The saturation field of a spin-½ Heisenberg strip with two sites and two triangles per cell

Each cell n ∈ ℤ has spins aₙ and bₙ of length ½ (ħ = 1), and

H = H₀ − h Sᶻ_total, with H₀ = Σₙ [aₙ·bₙ + bₙ·aₙ₊₁ + aₙ·aₙ₊₁ + aₙ·aₙ₊₂].

Bracket h_sat, the least h at which the polarized state is a ground state.

Upper bounds are rounded up.

The polarized state has ⟨H₀⟩ = 1 per cell. A magnon (one spin lowered by a step) of momentum k costs an eigenvalue of h + T, where the Hermitian matrix T has

T_aa = −3 + cos k + cos 2k, T_bb = −1, T_ab = 0.5 (1 + e^(−ik)).

With u = cos k, det(h + T) = h² + 2u²h + uh − 5h − 2u² − 1.5u + 3.5. This is h(h − 2) at k = 0 and (h − 3)(h − 1) at k = π. Over all k, the largest root in h occurs at k ≈ 0.568π. Below it a magnon lowers the energy, so h_sat ≥ h₁ ≈ 4.24358.

For each spin let ν = ½ − Sᶻ and β = S⁺. Then, summing the quadratic form over sites, H = const + β†(h + T)β + V, with

V = Σₙ [ν(aₙ)ν(bₙ) + ν(bₙ)ν(aₙ₊₁) + ν(aₙ)ν(aₙ₊₁) + ν(aₙ)ν(aₙ₊₂)].

Every part is nonnegative at h₁, so h_sat = h₁ exactly.

For comparison, H is the sum of the translates of

K = (1/2) (a₁·b₁ + a₂·b₂ + b₁·a₂ + b₂·a₃ + a₁·a₂ + a₂·a₃) + a₁·a₃ − h[(1/3) (aᶻ₁ + aᶻ₂ + aᶻ₃) + (1/2) (bᶻ₁ + bᶻ₂)],

whose polarized state lies below all its states with 1, 2, 3 and 4 magnons beyond h ≈ 4.60405, 3.264, 1.839 and 0.941 respectively (no larger number needs more than the highest of these), so h_sat ≤ 4.605. Adding to K the best terms that cancel between translates gives 4.24359.

With coupling g on aₙ·aₙ₊₂, the cluster a₁…a₄ confirms each h₁ as h_sat to 0.00001:

g | h₁ | reached at
−1 | 3 | k = π
0.25 | 3.0303 | k ≈ 0.772π
0.5 | 3.3668 | k ≈ 0.629π
1.5 | 5.1841 | k ≈ 0.547π
2 | 6.1481 | k ≈ 0.536π
3 | 8.1064 | k ≈ 0.525π